A strict-correlation bound on the ground state of five electrons hopping on 10 sites of a simple cubic lattice

A finite lattice model has five spin-polarized electrons, at most one per site. The sites are A (1,0,0), B (1,1,0), C (2,1,0), D (3,1,0), E (0,1,1), F (1,1,1), G (2,1,1), H (1,2,1), J (0,1,2), K (1,2,2). The Coulomb pair energy 120/r is rounded to w = 120, 85, 69, 60, 54, 49, 42, 40, 38, 33 at squared distances r² = 1, 2, 3, 4, 5, 6, 8, 9, 10, 13. A trap 6r² around F gives the rounded site energies v = A 12, B 6, C 12, D 30, E 6, F 0, G 6, H 6, J 12, K 12. With n_i counting the particles on site i, the Hamiltonian is Ĥ = T + Σ v_i n_i + W, where W is the total repulsion and T hops with amplitude −t = −5 along the bonds AB, BC, BF, CD, CG, EF, EJ, FG, FH, HK. E₀ is its lowest eigenvalue.

Bounds are rounded outwards (lower ones down, upper ones up). Gaps come from the printed numbers.

The pair energies are
    B   C   D  E   F   G   H   J   K
A 120  85  54 69  85  69  54  49  42
B     120  60 85 120  85  85  54  54
C         120 54  85 120  69  42  49
D             38  54  85  49  33  40
E                120  60  85 120  69
F                    120 120  85  85
G                         85  54  69
H                             69 120
J                                 85

Upper bounds. Without hopping, the best configuration (list of occupied sites) is ADGJK, with repulsion 54 + 69 + 49 + 42 + 85 + 33 + 40 + 54 + 69 + 85 = 580 and site energy 72, so E₀ ≤ 652. A trial vector from diagonalizing 252 states gives E₀ ≤ 645.419, with ⟨n⟩ = A 0.98, B 0.03, C 0.04, D 0.99, E 0.13, F 0.03, G 0.91, H 0.07, J 0.87, K 0.94 (rounding makes them total 4.99). Gaps are relative to the 6.581 that hopping gains.

Lower bounds. For any potential u, Ĥ = (T + Σ (v_i + u_i) n_i) + (W − Σ u_i n_i). The first part describes free fermions, and is at least the sum of its lowest filled levels, which are rounded down here. The second is classical, and is at least its minimum over the 252 configurations.
1. Take u = 0. The filled levels sum to −8.315 + 1.394 + 3.169 + 4.586 + 8.127 = 8.961. The classical minimum is 580, at ADGJK. So E₀ ≥ 588.961 (gap 858%).
2. Take u = −v, which leaves bare hopping. The filled levels sum to −12.436 − 7.230 − 5.000 − 3.852 − 1.805 = −30.323. The classical minimum is 580 + 72 = 652, at ADGJK. So E₀ ≥ 621.677 (gap 361%).
3. Take the mean field of the trial occupations, Σ_{j≠i} w_ij ⟨n_j⟩, rounded and shifted: u = (8, 164, 199, 0, 130, 218, 75, 159, 23, 28). The filled levels sum to 19.833 + 29.861 + 34.752 + 39.800 + 80.624 = 204.870. The classical minimum is 943 − 870 = 73, at BCEFH. So E₀ ≥ 277.870 (gap 5585%).
4. Maximize over u, which is Kohn–Sham theory with the strictly correlated functional, and round: u = (29, 68, 76, 0, 65, 89, 57, 65, 50, 44). The filled levels sum to 29.561 + 40.235 + 54.407 + 59.484 + 60.959 = 244.646. The classical minimum is 591 − 191 = 400, at ABDJK (tied with ACDJK, ACEJK, ACHJK, ADEGK, ADFJK, ADGHJ, ADGJK and BDGJK). So E₀ ≥ 644.646 (gap 12%).

Before u is rounded, mixtures of the free ground states and of the classical minima share one density, A 0.98, B 0.04, C 0.04, D 0.99, E 0.19, F 0.05, G 0.88, H 0.10, J 0.81, K 0.91 (uncertified; rounding makes them total 4.99). The determinant of the filled levels is itself a trial state, with energy at most 646.7. The gap of 0.773 has two sources: the trial vector lies 0.413 above step 4's sum of levels and 0.360 above its classical minimum. Eight of the vector's likeliest configurations are
configuration | repulsion W | Σu | W − Σu above its minimum | probability
ADGJK | 580 | 180 | 0 | 0.714
ADEGK | 595 | 195 | 0 | 0.118
ADGHJ | 601 | 201 | 0 | 0.056
ADFJK | 612 | 212 | 0 | 0.031
ACDJK | 599 | 199 | 0 | 0.029
BDGJK | 619 | 219 | 0 | 0.015
ABDJK | 591 | 191 | 0 | 0.013
ACGJK | 664 | 256 | 8 | 0.0039

Changing the hopping, with u optimized anew and each gap relative to that hopping's gain:
t | E₀ ≥, with u = 0 | E₀ ≥, best u | E₀ ≤ | gap
2 | 600.9 | 650.7922 | 650.8296 | 3.2%
5 | 588.9 | 644.646 | 645.419 | 12%
8 | 573.6 | 634.37 | 636.99 | 17%
20 | 505.2 | 579.40 | 588.71 | 15%
80 | 144.6 | 242.94 | 265.46 | 5.8%
200 | −582.4 | −474.78 | −445.33 | 2.7%